The bottom of a frustrated band on an infinite decorated chain of four sites per cell

The operator cᵢ† puts a particle on site i. H is the sum of h over all shifts of the site numbers by multiples of 4. Enclose the lowest one-particle energy E₀ for
  (a) h = (c₁†c₂ + c₁†c₄ + 2c₂†c₃ + c₂†c₄ − c₃†c₇ + 2c₄†c₅ + 2c₄†c₇ − c₄†c₈ + h.c.) + c₁†c₁ + c₄†c₄
  (b) h = (c₁†c₂ + c₁†c₄ + c₂†c₃ − c₂†c₄ − c₃†c₇ + c₄†c₅ − c₄†c₇ + c₄†c₈ + h.c.) − c₁†c₁ + 2c₃†c₃
  (c) h = (c₁†c₂ + c₁†c₄ − c₂†c₃ − c₂†c₄ − c₃†c₇ + c₄†c₅ − c₄†c₇ + c₄†c₈ + h.c.) + c₁†c₁ + c₂†c₂ + c₃†c₃ − c₄†c₄
  (d) h = (−c₁†c₂ + 2c₁†c₄ − c₂†c₃ − c₂†c₄ − 2c₃†c₇ + 2c₄†c₅ − 2c₄†c₇ − c₄†c₈ + h.c.) + 2c₁†c₁ + 2c₂†c₂ + 2c₄†c₄

Bounds are rounded outwards (lower ones down, upper ones up). Percentages come from the rounded numbers as printed.

(a) For amplitudes that gain a phase z = exp(ik) per cell, H becomes
  [1, 1, 0, 1 + 2z⁻¹]
  [1, 0, 2, 1]
  [0, 2, −z − z⁻¹, 2z⁻¹]
  [1 + 2z, 1, 2z, 1 − z − z⁻¹]
Making every hopping negative can only lower E₀, as replacing ψ by |ψ| shows. The least ratio Hψ/ψ of any positive ψ is then a lower bound (Barta). With all hoppings negative and z = 1, (4, 5, 7, 7) goes to (−22, −25, −38, −38), so E₀ ≥ −11/2 = −5.5.

With the true signs, and x = cos k in [−1, 1], the leading minors of H + 4.6 are
  5.6
  24.76
  −49.52x + 91.496 ≥ 41.976, least at x = 1
  127.84x² − 420.544x + 294.9776 ≥ 2.2736, least at x = 1
The last is never negative and the others are positive, so by Sylvester's criterion E₀ ≥ −4.6. But det(H + 4.5) = 123x² − 390x + 258.8125 is −8.1875 at x = 1, so a level lies below −4.5.

Hence −4.6 ≤ E₀ ≤ −4.5, a gap of 2.0% of the upper bound's depth below the spectrum's mean (at 1/2). Numerically (uncertified) E₀ ≈ −4.5795, so the upper bound has 80% of the slack.

(b) Now H(z) is
  [−1, 1, 0, 1 + z⁻¹]
  [1, 0, 1, −1]
  [0, 1, 2 − z − z⁻¹, −z⁻¹]
  [1 + z, −1, −z, z + z⁻¹]
With all hoppings negative and z = 1, (6, 4, 3, 8) goes to (−26, −17, −12, −35), so E₀ ≥ −35/8 ≥ −4.38.

With the true signs, the leading minors of H + 2.8 are
  1.8
  4.04
  −8.08x + 17.592 ≥ 9.512, least at x = 1
  −0.96x² + 2.48x + 4.0976 ≥ 0.6576, least at x = −1
So E₀ ≥ −2.8. But det(H + 2.7) = 0.44x² + 1.78x − 1.3929 is −2.7329 at x = −1, so a level lies below −2.7.

Hence −2.8 ≤ E₀ ≤ −2.7, a gap of 3.4% of the upper bound's depth below the spectrum's mean (at 1/4). Numerically E₀ ≈ −2.7823, so the upper bound has 82% of the slack.

(c) Now H(z) is
  [1, 1, 0, 1 + z⁻¹]
  [1, 1, −1, −1]
  [0, −1, 1 − z − z⁻¹, −z⁻¹]
  [1 + z, −1, −z, −1 + z + z⁻¹]
With all hoppings negative and z = 1, (4, 3, 4, 9) goes to (−17, −14, −16, −42), so E₀ ≥ −14/3 ≥ −4.67.

With the true signs, the leading minors of H + 3.4 are
  4.4
  18.36
  −36.72x + 76.384 ≥ 39.664, least at x = 1
  −51.84x² + 38.72x + 98.0816 ≥ 7.5216, least at x = −1
So E₀ ≥ −3.4. But det(H + 3.3) = −48.76x² + 36.98x + 81.5261 is −4.2139 at x = −1, so a level lies below −3.3.

Hence −3.4 ≤ E₀ ≤ −3.3, a gap of 2.6% of the upper bound's depth below the spectrum's mean (at 1/2). Numerically E₀ ≈ −3.3374, so the lower bound has 63% of the slack.

(d) Now H(z) is
  [2, −1, 0, 2 + 2z⁻¹]
  [−1, 2, −1, −1]
  [0, −1, −2z − 2z⁻¹, −2z⁻¹]
  [2 + 2z, −1, −2z, 2 − z − z⁻¹]
With all hoppings negative and z = 1, (3, 2, 7, 5) goes to (−16, −11, −40, −28), so E₀ ≥ −40/7 ≥ −5.72.

With the true signs, the leading minors of H + 5.5 are
  7.5
  55.25
  −221x + 296.375 ≥ 75.375, least at x = 1
  666x² − 2318.25x + 1668.5625 ≥ 16.3125, least at x = 1
So E₀ ≥ −5.5. But det(H + 5.4) = 650.88x² − 2218.384x + 1556.4096 is −11.0944 at x = 1, so a level lies below −5.4.

Hence −5.5 ≤ E₀ ≤ −5.4, a gap of 1.4% of the upper bound's depth below the spectrum's mean (at 3/2). Numerically E₀ ≈ −5.4417, so the lower bound has 58% of the slack.